Sharing out the kinetic energy in BeH₄⁷⁺ as a piece of the body-centred cubic lattice

Nuclei 1–5, of charges 4, 1, 1, 1, 1, are fixed at (0,1,0), (1,0,1), (2,1,0), (3,0,1) and (3,2,1), in units of 0.5/√3. An electron in ℝ³, at distances r₁, …, r₅ from them, has H = −½Δ − 4/r₁ − 1/r₂ − 1/r₃ − 1/r₄ − 1/r₅ in atomic units. How well do fragments of fewer than 5 nuclei bound its ground energy E from below?

Bounds are rounded outwards (lower ones down, upper ones up). Gaps, and the percentages of them closed, come from the printed bounds.

The point group is C₁, and no two sites are equivalent. The distances are
site | to 1 | to 2 | to 3 | to 4 | to 5
1 | 0 | 0.5 | 0.577 | 0.957 | 0.957
2 | 0.5 | 0 | 0.5 | 0.577 | 0.816
3 | 0.577 | 0.5 | 0 | 0.5 | 0.5
4 | 0.957 | 0.577 | 0.5 | 0 | 0.577
5 | 0.957 | 0.816 | 0.5 | 0.577 | 0

If H is an average of Hamiltonians with charges on fewer sites, E is at least the average of their ground energies, since H's ground state is a trial state for each of these fragments. Single atoms do best with charge 8 each and the weights 1/2, 1/8, 1/8, 1/8 and 1/8, which gives E ≥ −32. For more sites, a search with linear programs picks weights, and charges in steps of 0.5. Beyond pairs it skips some sets of sites, favouring the most spread out. Pairs are certified in spheroidal coordinates, larger fragments by Birman–Schwinger.

With nearest-neighbour pairs:
−½Δ − 6/r₁ − 1.5/r₂ (sites 0.5 apart) ≥ −21.04, weight 2/3
−½Δ − 3/r₃ − 6/r₄ (sites 0.5 apart) ≥ −24.26, weight 1/6
−½Δ − 3/r₃ − 6/r₅ (sites 0.5 apart) ≥ −24.26, weight 1/6
The charges add up: (2/3)(6) = 4 on {1}; (2/3)(1.5) = 1 on {2}; (1/6)(3) + (1/6)(3) = 1 on {3}; (1/6)(6) = 1 on {4}; (1/6)(6) = 1 on {5}. So E ≥ −(2/3)(21.04) − (1/6)(24.26) − (1/6)(24.26) ≥ −22.12.

With all pairs:
−½Δ − 3.5/r₁ − 3.5/r₂ (sites 0.5 apart) ≥ −14.34, weight 2/7
−½Δ − 3.5/r₁ − 3.5/r₃ (sites 0.577 apart) ≥ −13.45, weight 10/63
−½Δ − 4/r₁ − 4/r₃ ≥ −16.51, weight 1/9
−½Δ − 4.5/r₁ − 4.5/r₄ (sites 0.957 apart) ≥ −15.61, weight 2/9
−½Δ − 4.5/r₁ − 4.5/r₅ (sites 0.957 apart) ≥ −15.61, weight 2/9
The charges add up: (2/7)(3.5) + (10/63)(3.5) + (1/9)(4) + (2/9)(4.5) + (2/9)(4.5) = 4 on {1}; (2/7)(3.5) = 1 on {2}; (10/63)(3.5) + (1/9)(4) = 1 on {3}; (2/9)(4.5) = 1 on {4}; (2/9)(4.5) = 1 on {5}. So E ≥ −(2/7)(14.34) − (10/63)(13.45) − (1/9)(16.51) − (2/9)(15.61) − (2/9)(15.61) ≥ −15.01.

With triples:
−½Δ − 4/r₁ − 2/r₂ − 2/r₄ (sites 0.5, 0.957, 0.577 apart) ≥ −14.53, weight 1/10
−½Δ − 4/r₁ − 2/r₂ − 2.5/r₅ (sites 0.5, 0.957, 0.816 apart) ≥ −14.96, weight 2/5
−½Δ − 4/r₁ − 2/r₃ − 1.5/r₄ (sites 0.577, 0.957, 0.5 apart) ≥ −13.43, weight 2/5
−½Δ − 4/r₁ − 2/r₃ − 2/r₄ ≥ −14.07, weight 1/10
The charges add up: (1/10)(4) + (2/5)(4) + (2/5)(4) + (1/10)(4) = 4 on {1}; (1/10)(2) + (2/5)(2) = 1 on {2}; (2/5)(2) + (1/10)(2) = 1 on {3}; (1/10)(2) + (2/5)(1.5) + (1/10)(2) = 1 on {4}; (2/5)(2.5) = 1 on {5}. So E ≥ −(1/10)(14.53) − (2/5)(14.96) − (2/5)(13.43) − (1/10)(14.07) ≥ −14.22.

With quadruples:
−½Δ − 4/r₁ − 1/r₂ − 1/r₃ − 2/r₄ (sites 0.5, 0.577, 0.957, 0.5, 0.577, 0.5 apart) ≥ −14.14, weight 1/2
−½Δ − 4/r₁ − 1/r₂ − 1/r₃ − 2/r₅ (sites 0.5, 0.577, 0.957, 0.5, 0.816, 0.5 apart) ≥ −14.08, weight 1/2
The charges add up: (1/2)(4) + (1/2)(4) = 4 on {1}; (1/2)(1) + (1/2)(1) = 1 on {2}; (1/2)(1) + (1/2)(1) = 1 on {3}; (1/2)(2) = 1 on {4}; (1/2)(2) = 1 on {5}. So E ≥ −(1/2)(14.14) − (1/2)(14.08) ≥ −14.11.

All 5 nuclei together, with 8 Sturmian shells each, give −14.11 ≤ E ≤ −13.98 in 2.1 s. Gaps are measured from −13.98.
fragments | site sets tried | lower | gap/(−E) | previous gap closed | added time
atoms | 5 | −32 | 129% | – | –
nearest-neighbour pairs | 4 | −22.12 | 58% | 55% | 0.7 s
all pairs | 10 | −15.01 | 7.4% | 87% | 0.6 s
triples | 7 | −14.22 | 1.7% | 77% | 19 s
quadruples | 4 | −14.11 | 0.93% | 46% | 30 s
About 22% of the last gap is slack in the fragments' own floors, judging by uncertified energies.

By weight, the chosen pairs are 0.724 apart, against 0.646 over all 10 pairs. Searching again without one pair takes −15.01 to −17.33 for {1,4}, −16.78 for {1,5}, −16.72 for {1,3} and −16.52 for {1,2}. The pair bound lets each fragment choose its own state, with these uncertified moments:
state | ⟨−½Δ⟩ | ⟨1/r⟩ at 1 | ⟨1/r⟩ at 2 | ⟨1/r⟩ at 3 | ⟨1/r⟩ at 4 | ⟨1/r⟩ at 5
{1,2}, charges 3.5, 3.5 | 8.09 | 3.20 | 3.20 | – | – | –
{1,3}, charges 3.5, 3.5 | 7.32 | 2.97 | – | 2.97 | – | –
{1,3}, charges 4, 4 | 8.76 | 3.16 | – | 3.16 | – | –
{1,4}, charges 4.5, 4.5 | 8.84 | 2.72 | – | – | 2.72 | –
{1,5}, charges 4.5, 4.5 | 8.84 | 2.72 | – | – | – | 2.72
all 5 | 8.1 | 3.89 | 2.19 | 1.98 | 1.21 | 1.17